Bounding H² instead of H: five Pauli strings on four qubits

Each site has a spin ½ with Pauli matrices X, Y, Z, and a string is a product of these. Enclose the lowest eigenvalue E₀ of
  (a) H = X₂X₃ + 4Z₂X₄ − 3Z₃Z₄ + 3Y₁X₃X₄ − 3Z₂X₃X₄
  (b) H = X₂X₃ − Z₂X₄ − Z₃Z₄ − Y₁X₃X₄ + Z₂X₃X₄
  (c) H = X₂X₃ − 2Z₂X₄ − 4Z₃Z₄ − 3Y₁X₃X₄ + 2Z₂X₃X₄

Bounds are rounded outwards (lower ones down, upper ones up). Percentages come from the rounded numbers as printed.

(a) A sum Σ aP of mutually anticommuting strings squares to Σ a², so it is at least −√(Σ a²). Splitting the terms into such groups,
  X₂X₃ + 4Z₂X₄ − 3Z₃Z₄ ≥ −√(1 + 16 + 9) = −√26
  3Y₁X₃X₄ − 3Z₂X₃X₄ ≥ −6 (term by term)
and E₀ ≥ −6 − √26 ≥ −11.0991.

In H², only commuting pairs leave cross terms:
  2(X₂X₃)(3Y₁X₃X₄) = 6Y₁X₂X₄
  2(4Z₂X₄)(3Y₁X₃X₄) = 24Y₁Z₂X₃
  2(4Z₂X₄)(−3Z₂X₃X₄) = −24X₃
  2(−3Z₃Z₄)(3Y₁X₃X₄) = 18Y₁Y₃Y₄
  2(−3Z₃Z₄)(−3Z₂X₃X₄) = −18Z₂Y₃Y₄
  2(3Y₁X₃X₄)(−3Z₂X₃X₄) = −18Y₁Z₂
So H² = 44 + 6Y₁X₂X₄ + 24Y₁Z₂X₃ − 24X₃ + 18Y₁Y₃Y₄ − 18Z₂Y₃Y₄ − 18Y₁Z₂.

Grouping again,
  −24X₃ − 18Z₂Y₃Y₄ ≤ √(576 + 324) = 30
  24Y₁Z₂X₃ + 6Y₁X₂X₄ + 18Y₁Y₃Y₄ ≤ √(576 + 36 + 324) = 6√26
  −18Y₁Z₂ ≤ 18
Thus H² ≤ 92 + 6√26 and E₀ ≥ −11.0723.

For an upper bound, take these blocks side by side (unnormalized, with Z = 1 on ↑):
  |↑⟩ − i|↓⟩ on site 1, with ⟨Y₁⟩ = −1
  2|↑↑↑⟩ − |↑↑↓⟩ − |↑↓↑⟩ + 2|↑↓↓⟩ on sites 2, 3 and 4, with ⟨X₂X₃⟩ = 0, ⟨Z₂X₄⟩ = −4/5, ⟨X₃X₄⟩ = ⟨Z₂X₃X₄⟩ = 1, ⟨Z₃Z₄⟩ = 3/5
A term's mean is the product of its parts' means in the blocks. This gives ⟨H⟩ = 4·(−4/5) − 3·(3/5) + 3·(−1) − 3 = −11.

Hence −11.0723 ≤ E₀ ≤ −11, a gap of 0.66% of the trial energy's depth below the spectrum's mean (at 0). Numerically (uncertified) E₀ ≈ −11.0623, so the upper bound has 86% of the slack.

(b) Grouping the terms,
  X₂X₃ − Z₂X₄ − Z₃Z₄ ≥ −√(1 + 1 + 1) = −√3
  −Y₁X₃X₄ + Z₂X₃X₄ ≥ −2 (term by term)
and E₀ ≥ −2 − √3 ≥ −3.7321.

The cross terms are
  2(X₂X₃)(−Y₁X₃X₄) = −2Y₁X₂X₄
  2(−Z₂X₄)(−Y₁X₃X₄) = 2Y₁Z₂X₃
  2(−Z₂X₄)(Z₂X₃X₄) = −2X₃
  2(−Z₃Z₄)(−Y₁X₃X₄) = −2Y₁Y₃Y₄
  2(−Z₃Z₄)(Z₂X₃X₄) = 2Z₂Y₃Y₄
  2(−Y₁X₃X₄)(Z₂X₃X₄) = −2Y₁Z₂
So H² = 5 − 2Y₁X₂X₄ + 2Y₁Z₂X₃ − 2X₃ − 2Y₁Y₃Y₄ + 2Z₂Y₃Y₄ − 2Y₁Z₂.

Grouping again,
  −2X₃ + 2Z₂Y₃Y₄ ≤ √(4 + 4) = 2√2
  2Y₁Z₂X₃ − 2Y₁X₂X₄ − 2Y₁Y₃Y₄ ≤ √(4 + 4 + 4) = 2√3
  −2Y₁Z₂ ≤ 2
Thus H² ≤ 7 + 2√2 + 2√3 and E₀ ≥ −3.6459.

For an upper bound, start from the uniform mixture with Y₁X₃X₄ = Z₃Z₄ = 1, Z₂X₃X₄ = −1. With c = cos θ and s = sin θ, U = exp(iθG/2) has U†PU = cP + i·sPG if P anticommutes with G. Apply U in turn for
  G = Z₂Z₃Y₄, c₁ = 21/29, s₁ = −20/29
  G = Y₂X₄, c₂ = 12/13, s₂ = −5/13
Only products of the fixed strings have nonzero means in the starting state, so ⟨X₂X₃⟩ = s₂ = −5/13, ⟨Z₂X₄⟩ = −s₁c₂ = 240/377, ⟨Z₃Z₄⟩ = c₁c₂ = 252/377, ⟨Y₁X₃X₄⟩ = 1, ⟨Z₂X₃X₄⟩ = −c₂ = −12/13. This gives ⟨H⟩ = −5/13 − 240/377 − 252/377 − 1 − 12/13 = −1362/377 ≤ −3.6127.

Hence −3.6459 ≤ E₀ ≤ −3.6127, a gap of 0.92% of the trial energy's depth below the spectrum's mean (at 0). Numerically E₀ ≈ −3.6131, so the lower bound has 99% of the slack.

(c) Grouping the terms,
  X₂X₃ − 2Z₂X₄ − 4Z₃Z₄ ≥ −√(1 + 4 + 16) = −√21
  −3Y₁X₃X₄ + 2Z₂X₃X₄ ≥ −5 (term by term)
and E₀ ≥ −5 − √21 ≥ −9.5826.

The cross terms are
  2(X₂X₃)(−3Y₁X₃X₄) = −6Y₁X₂X₄
  2(−2Z₂X₄)(−3Y₁X₃X₄) = 12Y₁Z₂X₃
  2(−2Z₂X₄)(2Z₂X₃X₄) = −8X₃
  2(−4Z₃Z₄)(−3Y₁X₃X₄) = −24Y₁Y₃Y₄
  2(−4Z₃Z₄)(2Z₂X₃X₄) = 16Z₂Y₃Y₄
  2(−3Y₁X₃X₄)(2Z₂X₃X₄) = −12Y₁Z₂
So H² = 34 − 6Y₁X₂X₄ + 12Y₁Z₂X₃ − 8X₃ − 24Y₁Y₃Y₄ + 16Z₂Y₃Y₄ − 12Y₁Z₂.

Grouping again,
  −8X₃ + 16Z₂Y₃Y₄ ≤ √(64 + 256) = 8√5
  12Y₁Z₂X₃ − 6Y₁X₂X₄ − 24Y₁Y₃Y₄ ≤ √(144 + 36 + 576) = 6√21
  −12Y₁Z₂ ≤ 12
Thus H² ≤ 46 + 8√5 + 6√21 and E₀ ≥ −9.5595.

For an upper bound, take these blocks side by side:
  |↑⟩ + i|↓⟩ on site 1, with ⟨Y₁⟩ = 1
  4|↓↑↑⟩ − |↓↑↓⟩ − |↓↓↑⟩ + 4|↓↓↓⟩ on sites 2, 3 and 4, with ⟨X₂X₃⟩ = 0, ⟨Z₂X₄⟩ = 8/17, ⟨X₃X₄⟩ = 1, ⟨Z₃Z₄⟩ = 15/17, ⟨Z₂X₃X₄⟩ = −1
This gives ⟨H⟩ = −2·(8/17) − 4·(15/17) − 3 + 2·(−1) = −161/17 ≤ −9.4705.

Hence −9.5595 ≤ E₀ ≤ −9.4705, a gap of 0.94% of the trial energy's depth below the spectrum's mean (at 0). Numerically E₀ ≈ −9.5489, so the upper bound has 88% of the slack.